Si–H stretches of chloro(dichlorofluoromethyl)silane with 3 quanta

In chloro(dichlorofluoromethyl)silane (SMILES FC(Cl)(Cl)[SiH2]Cl), with the dihedral F–C–Si–Cl near 180°, take 2 Si–H bonds that share their Si atom, and no other motion. With Δrᵢ a bond's extension and Morse parameters a = 1.47 Å⁻¹, let xᵢ = aᵢΔrᵢ ∈ ℝ, pᵢ = −i∂/∂xᵢ and yᵢ = 1 − exp(−xᵢ). Masses, angles and B3LYP/def2-SVP force constants, rounded, give in cm⁻¹

H = 37.4(p₁² + p₂²) − 0.99p₁p₂ + 34700(y₁² + y₂²) + 420y₁y₂.

With eigenvalues E₀ ≤ E₁ ≤ … counted by multiplicity, enclose the cluster E₆ to E₉, in which the bonds share 3 quanta. All claims are about this model, not about experiment.

Bounds, including derived ones and the highest Ritz value, are rounded outwards (lower ones down, upper ones up), and the fraction paid for each cross term is rounded up. Percentages come from the printed numbers.

Uncoupled, the Morse levels are 2278.403(v + ½) − 37.4(v + ½)². In products of those states the cluster's diagonal energies are 8646.9 for |30⟩, |03⟩; 8797.4 for |21⟩, |12⟩. Moving one quantum gives elements such as ⟨30|H|21⟩ = −12.8 and ⟨21|H|12⟩ = −14.8; for harmonic bonds 1 and 2 with a single quantum it would be −0.495·30.46 + 210/30.46 = −8.2, where 30.46 is √(34700/37.4). The eigenvalues of this block are the usual local-mode estimate, and are not bounds.

To count levels, pay for each cross term out of its two squares (2|ab| ≤ a² + b²). That leaves 0.986 of the pᵢ² terms and 0.993 of the yᵢ² terms, so H is at least a sum of Morse oscillators with levels 2254.466(v + ½) − 36.8764(v + ½)². It gives E₆ ≥ 8556.9, which is 88.3 too low. But it has just 10 states with at most 3 quanta, and the lowest of the others, |04⟩, proves E₁₀ ≥ 10516.3.

That is 1703 above the highest Ritz value in those 10 products, 8813.30, so Temple's inequality, with that Ritz vector's variance, gives E₉ ≥ 8811.80. For the other levels it would divide by spacings inside the cluster. Lehmann's method needs only the outer gap: if (H − λ)(H − 10516.3) is negative on a j-dimensional space, then E_(10−j) > λ. The table gives the distance between Lehmann's and Ritz's bounds before rounding (but with their floating-point margins), for three levels and for the widest in the cluster, which is also given relative to the cluster's spread of 167.

quanta in the basis | functions | E₀ | E₆ | E₉ | widest | widest/spread | time
≤ 3 | 10 | 0.00022 | 0.93 | 1.5 | 1.5 | 0.90% | 20 ms
≤ 5 | 21 | 1.3×10⁻⁶ | 0.12 | 0.095 | 0.23 | 0.14% | 20 ms
≤ 7 | 36 | 6.7×10⁻⁸ | 0.0016 | 0.0011 | 0.0022 | 0.0013% | 30 ms
≤ 9 | 55 | 7.2×10⁻⁸ | 3.1×10⁻⁵ | 2.1×10⁻⁵ | 3.2×10⁻⁵ | 1.9×10⁻⁵% | 40 ms

The best enclosures are 2259.71180 ≤ E₀ ≤ 2259.71181 and the following. The last column is the Ritz state's weight on products with all quanta in one bond, uncertified.

level | enclosure | block's eigenvalue | which is | weight
E₆ | [8645.21454, 8645.21458] | 8645.618 | too high | 0.99
E₇ | [8645.59533, 8645.59537] | 8646.000 | too high | 0.99
E₈ | [8783.49647, 8783.49652] | 8783.914 | too high | 0.01
E₉ | [8812.69823, 8812.69826] | 8813.094 | too high | 0.01

The same calculation encloses the lower clusters. The lowest 2 levels of a cluster span [15.566, 15.567] with 1 quantum, [3.4405, 3.4406] with 2 and [0.38075, 0.38083] with 3. So for these Si–H bonds the span provably shrinks from 1 to 3 quanta.

Gaps and ratios use the printed bounds unless stated. Intermediate decimals and uncertified values are each rounded from full precision.